Two-electron density-matrix bounds for quintet Sc₂, (6e, 12o)

The bond length is set to 2.65 Å. H is the Coulomb Hamiltonian of 6 electrons in the 12 natural orbitals of a ⁵Au CASSCF/def2-TZVP solution, with 18 inner orbitals (5 ag, 2 b₂g, 2 b₃g, 5 b₁u, 2 b₂u, 2 b₃u) kept full. This finite model is defined by its integrals in double precision, and its lower bounds say nothing about the continuum.

Orbitals (D2h labels; main atomic weights; outer means beyond the valence shells):
1 (ag): σ; Sc 4s 99%
2 (b₁u): σ*; Sc 4s 96%
3 (b₂u), 4 (b₃u): π; Sc 3d 81%, non-valence 19%
5 (ag): σ; Sc 3d 98%
6 (ag): outer Sc pσ
7 (b₁u): σ*; Sc 3d 99%
8 (b₂g), 9 (b₃g): π*; Sc 3d 93%
10 (b₁g): δ; Sc 3d 74%, non-valence 26%
11 (b₁u): outer Sc sσ
12 (au): δ*; Sc 3d 84%, non-valence 16%

The determinant Φ with occupations |211110000000⟩ and unpaired spins up lies at −1519.3542 hartree. E is H's lowest quintet eigenvalue, in millihartree (mEh) from there, and −E will be called the correlation energy. How closely does each positivity condition bound E, and what does it forbid?

Energy bounds are rounded outwards (lower ones down, upper ones up). The gaps and percentages that follow come from the printed numbers, and are rounded down where marked ≥.

⟨H⟩ is linear in the one- and two-electron density matrices (the moments), so its minimum under conditions that every state obeys is a lower bound, here certified in interval arithmetic. The minimizing moments are called the optimum. With annihilators a, occupations n = a†a and their total N, ⟨B†B⟩ ≥ 0 for any linear combination B of monomials aa (D), a†a† (Q) or a†a (G). For aaa (T1) or a†aa (T2), the three-electron terms cancel in ⟨B†B + BB†⟩ ≥ 0. With S_z = S = 2, the sum rules are ⟨X(N↑ − 5)⟩ = ⟨X(N↓ − 1)⟩ = ⟨XS₊⟩ = 0 for X = 1 or a†a. They fix 10 ↑↑, 5 ↑↓ and 0 ↓↓ electron pairs, and 21, 77 and 55 hole pairs. The 2,082 distinct moments fill blocks of these sizes.
operators | Ag | B₁g | B₂g | B₃g | Au | B₁u | B₂u | B₃u
D, Q, ΔS_z = 0 | 24 | 16 | 16 | 16 | 16 | 24 | 16 | 16
D, Q, ΔS_z = ±1 | 6 | 8 | 8 | 8 | 8 | 12 | 8 | 8
G, ΔS_z = 0 | 48 | 32 | 32 | 32 | 32 | 48 | 32 | 32
G, ΔS_z = ±1 | 24 | 16 | 16 | 16 | 16 | 24 | 16 | 16
T1, ΔS_z = ±1/2 | 102 | 98 | 98 | 98 | 98 | 102 | 98 | 98
T1, ΔS_z = ±3/2 | 23 | 29 | 29 | 29 | 29 | 23 | 29 | 29
T2, ΔS_z = ±1/2 | 342 | 306 | 306 | 306 | 306 | 342 | 306 | 306
T2, ΔS_z = ±3/2 | 102 | 98 | 98 | 98 | 98 | 102 | 98 | 98

H couples Φ by V = 52 mEh to a function with occupations |111111000000⟩ that lies Δ = 109 above it, so those two alone reach about Δ/2 − √(V² + Δ²/4) = −21. Full CI (1,072 ⁵Au functions) gives a state Ψ with the leading weights |211110000000⟩ 0.751, |111111000000⟩ 0.090, |211000110000⟩ 0.040, |210100101000⟩ 0.040, |011112000000⟩ 0.012, |112010000100⟩ 0.0063 and occupations 1.822, 1.003, 0.937, 0.937, 0.889, 0.140, 0.110, 0.063, 0.063, 0.022, 0.009, 0.004. Ψ proves E ≤ −114.494 and is numerically exact, so a lower bound's gap to that is its own slack. Among cheaper upper bounds, CISD (109 functions) gives −100.0, CISDT (461 functions) gives −108.9 and CISDTQ (896 functions) gives −114.22, with excitations counted by orbital occupations.

In the ladder, Pauli caps each spin orbital at one electron. An eigenvalue is the least value of a condition's mean square over B with coefficients of norm 1, and the last column has those below −10⁻⁵ of the next two conditions, at each optimum.
conditions | E ≥ | gap | gap over −E | seconds | eigenvalues
D | −1056 | 941.506 | 822% | 3.3 | Q −2.0, G −8.1
D+Pauli | −945 | 830.506 | 725% | 2.3 | Q −1.0, G −2.7
DQ | −791 | 676.506 | 591% | 2.5 | G −1.7, T1 −0.47
DG | −124.76 | 10.266 | 9.0% | 3.5 | Q −0.0025, T1 −0.023
DQG | −124.76 | 10.266 | 9.0% | 3.4 | T1 −0.023, T2 −0.026
DQG+T1 | −123.88 | 9.386 | 8.2% | 7.0 | T2 −0.019
DQG+T2 | −116.127 | 1.633 | 1.4% | 63 | T1 −0.00005
DQG+T1+T2 | −116.127 | 1.633 | 1.4% | 68 | –

D alone lets orbital 7 [σ*] hold 2.89 electrons, and Pauli closes 12% of the D gap.

The D+Pauli optimum violates Q, for example on orbitals 1, 5 [σ]. For B = a†₁↑a†₅↑, B†B = (1−n₁↑)(1−n₅↑) = 1 − n₁↑ − n₅↑ + n₁↑n₅↑ has the mean 0.004 in Ψ, but −0.924 in that optimum. In all, Q closes 19% of the D+Pauli gap. Imposing this inequality alone gives E ≥ −941, or 2.6% of the gain from Q. All of Q on these 2 orbitals gives E ≥ −939, or 3.9% of that gain.

The DQ optimum violates G, for example on orbitals 4 [π] and 10 [δ]. For B = a†₄↑a₁₀↑, B†B = (1−n₄↑)n₁₀↑ = n₁₀↑ − n₄↑n₁₀↑ has the mean 0.008 in Ψ, but −0.328 in that optimum. In all, G closes 98% of the DQ gap. Imposing this inequality alone gains next to nothing. All of G on these 2 orbitals gains next to nothing.

Q adds next to nothing to DG.

The DQG optimum violates T1, for example on orbitals 1, 5 [σ] and 6 [outer Sc pσ]. For B = a₆↑a₅↑a₁↓ (braces are anticommutators), {B†, B} = n₁↓n₅↑n₆↑ + (1−n₁↓)(1−n₅↑)(1−n₆↑) = 1 − n₁↓ − n₅↑ − n₆↑ + n₁↓n₅↑ + n₁↓n₆↑ + n₅↑n₆↑ has the mean 0.017 in Ψ, but −0.005 in that optimum. In all, T1 closes 8.6% of the DQG gap. Imposing this inequality alone gains next to nothing. All of T1 on these 3 orbitals gives E ≥ −124.74, or 2.3% of the gain from T1.

The DQG optimum violates T2, for example on orbitals 1 [σ], 6 [outer Sc pσ] and 7 [σ*]. For B = a†₇↑a₆↑a₁↓, {B†, B} = n₁↓n₆↑(1−n₇↑) + (1−n₁↓)(1−n₆↑)n₇↑ = n₇↑ + n₁↓n₆↑ − n₁↓n₇↑ − n₆↑n₇↑ has the mean 0.017 in Ψ, but −0.007 in that optimum. In all, T2 closes 84% of the DQG gap. Imposing this inequality alone gains next to nothing. All of T2 on these 3 orbitals gains next to nothing.

The DQG+T1 optimum violates T2, for example on orbitals 3, 4 [π], 5 [σ], 7 [σ*], 8, 9 [π*] and 10 [δ]. Take B₁ = a†₉↑a₅↑a₄↑, B₂ = a†₃↑a₈↑a₅↑ and B₃ = a†₁₀↑a₇↑a₅↑.
rounded mean of | Ψ | DQG+T1
{B₁†, B₁} = n₄↑n₅↑(1−n₉↑) + (1−n₄↑)(1−n₅↑)n₉↑ = n₉↑ + n₄↑n₅↑ − n₄↑n₉↑ − n₅↑n₉↑ | 0.8529 | 0.8330
{B₂†, B₂} = (1−n₃↑)n₅↑n₈↑ + n₃↑(1−n₅↑)(1−n₈↑) | 0.0204 | 0.0159
{B₃†, B₃} = n₅↑n₇↑(1−n₁₀↑) + (1−n₅↑)(1−n₇↑)n₁₀↑ | 0.0019 | 0.0015
{B₁†, B₂} = −[n₅↑ + (1−n₅↑)]a†₃↑a†₄↑a₉↑a₈↑ = −a†₃↑a†₄↑a₉↑a₈↑ | −0.0732 | −0.1040
{B₁†, B₃} = [n₅↑ + (1−n₅↑)]a†₄↑a†₁₀↑a₉↑a₇↑ = a†₄↑a†₁₀↑a₉↑a₇↑ | 0.0000 | 0.0008
{B₂†, B₃} = [n₅↑ + (1−n₅↑)]a†₈↑a†₁₀↑a₇↑a₃↑ = a†₈↑a†₁₀↑a₇↑a₃↑ | −0.0005 | −0.0067
For B = B₁ + 6B₂ + 7B₃, the last column gives ⟨B†B + BB†⟩ = 0.8330 + 36×0.0159 + 49×0.0015 − 12×0.1040 + 14×0.0008 − 84×0.0067 = −0.3207, against 0.7600 in Ψ. In all, T2 closes 83% of the DQG+T1 gap. Imposing this 3×3 block alone gains next to nothing. All of T2 on these 7 orbitals gives E ≥ −123.75, or 1.7% of the gain from T2.

The optima's moments, here and above, are uncertified. In this selection, n with no arrow counts both spins, and S is an orbital's spin.
rounded mean of | Ψ | DQG+T1+T2 | DQG+T1 | DQG | DQ
n₁ | 1.822 | 1.815 | 1.797 | 1.792 | 0.593
n₂ | 1.003 | 1.002 | 1.001 | 0.999 | 0.503
n₃, n₄ | 0.937 | 0.930 | 0.923 | 0.925 | 0.594
n₅ | 0.889 | 0.888 | 0.873 | 0.870 | 1.010
n₆ | 0.140 | 0.142 | 0.146 | 0.145 | 0.184
n₇ | 0.110 | 0.112 | 0.126 | 0.129 | 0.793
n₈, n₉ | 0.063 | 0.070 | 0.081 | 0.083 | 0.397
n₁₀ | 0.022 | 0.025 | 0.030 | 0.030 | 0.487
n₁₁ | 0.009 | 0.009 | 0.011 | 0.011 | 0.031
n₁₂ | 0.004 | 0.005 | 0.008 | 0.008 | 0.417
a†₆↑a†₆↓a₁↓a₁↑ | −0.108 | −0.108 | −0.110 | −0.111 | −0.014
a†₁₀↑a†₁₀↓a₁↓a₁↑ | −0.047 | −0.048 | −0.053 | −0.052 | 0.015
a†₁₁↑a†₁₁↓a₁↓a₁↑ | −0.016 | −0.017 | −0.022 | −0.021 | −0.012
S₃·S₄ | 0.218 | 0.216 | 0.211 | 0.213 | 0.040
S₃·S₅ | 0.211 | 0.209 | 0.204 | 0.204 | 0.075

So −116.127 ≤ E ≤ −114.494. CISD provably holds at least 100.0/124.76 ≥ 80.1% of the correlation energy by DQG, and 100.0/116.127 ≥ 86.1% by DQG+T1+T2.